Entropy of the lattice gas with at most three particles to a bond on the diamond lattice

The infinite diamond lattice has sites A and B in each cell (x,y,z). The bonds are A–B, A–B(−1,0,0), A–B(0,−1,0), A–B(0,0,−1) and their translates, where a bare letter means cell 0. Each site holds n = 0 to 3 particles, and cᵢⱼ is 1 if nᵢ + nⱼ > 3 and otherwise 0. The Boltzmann weight has a factor (1 − cᵢⱼ) for each bond. Z sums these weights on a box of N sites with free boundaries. Bound p = lim (ln Z)/N, the entropy per site.

Bounds are rounded outwards (lower ones down, upper ones up). Gaps and percentages come from the printed numbers.

Give the states 0, 1, 2, 3 independent probabilities (1/2, 1/2, 0, 0) on A; (1/3, 1/3, 1/3, 0) on B, which breaks no exclusion. No state has an entropy above p, so p ≥ 0.8958.

Order the sites by z, then y, then x, then letter, and write the weight as a product of one factor W per site, which depends on that site and on a few earlier ones, its shield. Summing over the last site turns its W into a number R(shield), and so on backwards, so each site multiplies Z by between min R and max R. Moving a positive factor from some sites in one W to their translates in another leaves p unchanged, and can make R more even. Each site is numbered 0, and its shield 1, 2, … is the first k of its list, but always includes those before the semicolon, with which it interacts.
A: B(−1,0,0), B(0,−1,0), B(0,0,−1); B(1,−1,0), B(0,1,−1), B(1,0,−1)
B: A; B(1,−1,0), B(0,1,−1), B(1,0,−1), B(−1,0,0), B(1,1,−1)
States that break an exclusion within the shield cannot occur, and are left out.

With nothing moved, only the sites that interact with site 0 matter.
A: W = (1 − c₀₁)(1 − c₀₂)(1 − c₀₃). The 64 sums run from R(003) = 1 to R(000) = 4.
B: W = (1 − c₀₁), so R(0) = 4, R(1) = 3, R(2) = 2, R(3) = 1.
Hence 1 × 1 ≤ e^(2p) ≤ 4 × 4, and 0.000 ≤ p ≤ 1.387.

At k = 1, move factors from 1 of A to 0 of B; 2 of A to 0 of B; 3 of A to 0 of B and 1 of B to 0 of A.
A: W = (1 − c₀₁)(1 − c₀₂)(1 − c₀₃) · (24/23)^(n₁² + n₂² + n₃²) · (8/9)^(n₀²). The 64 sums run from R(003) = 1.467 to R(333) = 3.155.
B: W = (1 − c₀₁) · (23/24)^(3n₀²) · (9/8)^(n₁²), so R(0) = 1 + 0.880 + 0.600 + 0.317 = 2.797, R(1) = 1.125 + 0.990 + 0.675 = 2.790, R(2) = 1.602 + 1.410 = 3.012, R(3) = 2.887.
Hence, rounding outwards, 1.466 × 2.790 ≤ e^(2p) ≤ 3.156 × 3.012, and 0.704 ≤ p ≤ 1.126.

Next, arbitrary moved factors are optimized for each side separately, the lower one by a local search. The upper bound is then the Markov entropy decomposition, which replaces the entropy per site by that of a site given its shield. Gaps are relative to Δ ≈ 0.971, the midpoint of the best bounds.
k | shield states | p ≥ | p ≤ | gap/Δ | time
1 | 68 | 0.954 | 1.058 | 11% | 0.2 s
2 | 80 | 0.954 | 1.010 | 5.8% | 0.3 s
3 | 128 | 0.954 | 1.009 | 5.7% | 0.3 s
4 | 512 | 0.958 | 0.980 | 2.3% | 0.5 s
5 | 1,664 | 0.960 | 0.979 | 2.0% | 1 s
6 | 6,656 | 0.963 | 0.978 | 1.5% | 10 s

Adding B(1,−1,0) for A and B(1,0,−1) for B at k = 4 divides the gap by 2.5, while adding B(0,1,−1) for B at k = 3 removes 1.8% of it. The Bethe approximation, 0.9723, is not excluded by the bounds. At k = 4, the upper bound is 1.387 with nothing moved, 1.058 with one-site factors, 0.991 with pairs and 0.980 with triples, as with all factors.

The local distribution that attains the k = 6 upper bound has, uncertified, ⟨nᵢ⟩ = 0.764, against 0.750 in the product state. With an added weight w^(nᵢ) for each site, the bounds on p are these.
w | product state ≥ | k = 4 ≥ | k = 4 ≤
4/5 | 0.739 | 0.805 | 0.818
7/8 | 0.799 | 0.864 | 0.881
10/11 | 0.826 | 0.890 | 0.908
1 | 0.895 | 0.958 | 0.980
11/10 | 0.969 | 1.030 | 1.054
8/7 | 1.000 | 1.059 | 1.085
5/4 | 1.074 | 1.131 | 1.160